34 particles with the Yukawa repulsion exp(−2r)/r in a periodic 3D cell

34 identical classical particles lie in a periodic cell of volume 34, which is a cube. They and their images interact by v(r) = exp(−2r)/r. Enclose e₀, the least value of the energy per particle e.

Bounds are rounded outwards (lower ones down, upper ones up). Gaps come from the printed bounds.

The edges are 3.24, 3.24, 3.24, and the wave exp(2πik·x) with indices (n₁ n₂ n₃) has k² = q/10.495, where q = n₁² + n₂² + n₃². Take Ewald's split v = s + w with s = ∫ exp(−τr²) exp(−1/τ) dτ/√(πτ) over τ > π, and let a hat denote the Fourier transform. Then e = b + ½ Σ s(r) + ½ Σ m ŵ(k). The first sum is over a particle's partners and images, averaged over particles, and the second over k ≠ 0, with m = |Σ exp(2πik·x)|²/1156. The constant is b = [ŵ(0) − w(0)]/2 = 0.84012. Both sums are nonnegative, so e₀ ≥ 0.8401.

A Bravais lattice fits if its reciprocal basis has integer indices with determinant ±34. The best found are:
basis | q | first three r (partners) | ½ Σ s | ½ Σ m ŵ | e, at most
(1 −1 −3) (3 −2 0) (1 3 −1) | 11, 13, 11 | 1.035 (2), 1.044 (2), 1.103 (2) | 0.0232 | 0.0227 | 0.8861
(3 −1 0) (2 2 −2) (0 3 2) | 10, 12, 13 | 0.972 (2), 1.048 (2), 1.175 (2) | 0.0250 | 0.0240 | 0.8892
(1 0 3) (2 2 −2) (2 −3 1) | 10, 12, 14 | 0.972 (2), 1.022 (2), 1.175 (2) | 0.0256 | 0.0241 | 0.8899
(1 2 −2) (0 3 2) (3 −2 0) | 9, 13, 13 | 1.013 (2), 1.026 (2), 1.065 (2) | 0.02646 | 0.02707 | 0.8937
The best of 304 numerical descents is lower by 0.0034. A particle's nearest partners average 0.18 at 1.03, 0.71 at 1.04–1.05, 8.24 at 1.07–1.17, 1.82 at 1.19–1.23, 0.53 at 1.25–1.26 and 0.18 at 1.29, and its verified energy gives e₀ ≤ 0.8827.

Following Delsarte and Yudin, move a function g(x) = Σ g_k cos(2πk·x)/34 from the first sum to the second. Both stay nonnegative if g lies below s summed over images and g_k ≥ −ŵ(k), and the bound rises by [g₀ − g(0)]/2. Linear programs find g, and Taylor bounds on boxes prove the inequality. Gaps are relative to the 0.0426 between b and the upper bound. Unused waves have g_k = 0, so their ½ Σ m ŵ is dropped, which is listed for the best trial on the same scale. The relaxed (dual) optimum can give an unused wave an impossible m ≤ −0.002, and the first with k² < 5.5 is named.
q up to | waves | lower bound | gap | dropped | violated | seconds
3 | 26 | 0.8422 | 95% | 49% | m(2 0 0) = −0.78 | 0.09
6 | 80 | 0.8555 | 64% | 48% | m(2 2 0) = −0.15 | 0.2
12 | 178 | 0.8589 | 56% | 38% | m(4 1 1) = −0.23 | 0.3
25 | 514 | 0.8777 | 12% | 0.15% | m(4 3 1) = −0.065 | 0.7
38 | 1020 | 0.8781 | 11% | under 0.1% | m(5 4 1) = −0.060 | 1.9
51 | 1550 | 0.8781 | 11% | under 0.1% | m(7 2 0) = −0.0084 | 3.0
So 0.8781 ≤ e₀ ≤ 0.8827.

Some waves of the best certificate, with m averaged over those related by symmetry (uncertified; 0 means zero within the solvers' tolerance):
indices | number | q | k | ŵ | ŵ + g_k | m, relaxed | m, trial
(1 0 0) | 6 | 1 | 0.309 | 0.873 | 0.886 | 0 | 4×10⁻⁸
(1 1 0) | 12 | 2 | 0.437 | 0.436 | 0.437 | 0 | 2×10⁻⁵
(1 1 1) | 8 | 3 | 0.535 | 0.244 | 0.237 | 0 | 0.0001
(2 0 0) | 6 | 4 | 0.617 | 0.145 | 0.133 | 0 | 1×10⁻⁵
(2 1 0) | 24 | 5 | 0.690 | 0.0897 | 0.0762 | 0 | 0.0002
(2 1 1) | 24 | 6 | 0.756 | 0.0571 | 0.0431 | 0 | 0.00055
(2 2 0) | 12 | 8 | 0.873 | 0.0245 | 0.0124 | 0 | 0.0021
(2 2 1) | 24 | 9 | 0.926 | 0.0163 | 0.00608 | 0 | 0.0064
(3 0 0) | 6 | 9 | 0.926 | 0.0163 | 0.00575 | 0 | 0.00044
(3 1 0) | 24 | 10 | 0.976 | 0.0110 | 0.0020 | 0 | 0.011
(3 1 1) | 24 | 11 | 1.024 | 0.00748 | 0 | 0.0040 | 0.011
(2 2 2) | 8 | 12 | 1.069 | 0.00512 | 8.4×10⁻⁵ | 0 | 0.0029
(3 2 0) | 24 | 13 | 1.113 | 0.00353 | 0 | 0.25 | 0.22
(3 2 1) | 48 | 14 | 1.155 | 0.00244 | 0 | 0.12 | 0.11
(4 0 0) | 6 | 16 | 1.235 | 0.00118 | 0 | 0.27 | 0.032
(3 2 2) | 24 | 17 | 1.273 | 0.000829 | 0.00076 | 0 | 0.0041
(4 1 0) | 24 | 17 | 1.273 | 0.000829 | 0 | 0.0074 | 0.027
(3 3 0) | 12 | 18 | 1.310 | 0.000583 | 0.00055 | 0 | 0.0066
(4 1 1) | 24 | 18 | 1.310 | 0.000583 | 0.00033 | 0 | 0.0088
Over all waves, and from unrounded values, the trial's ½ Σ (ŵ + g_k) m is 45% of the gap, with 10% from (2 2 1), and its pairs' s − g is the rest.

The infinite fcc crystal has e = 0.8802. That lies within the enclosure, so no frustration is proved.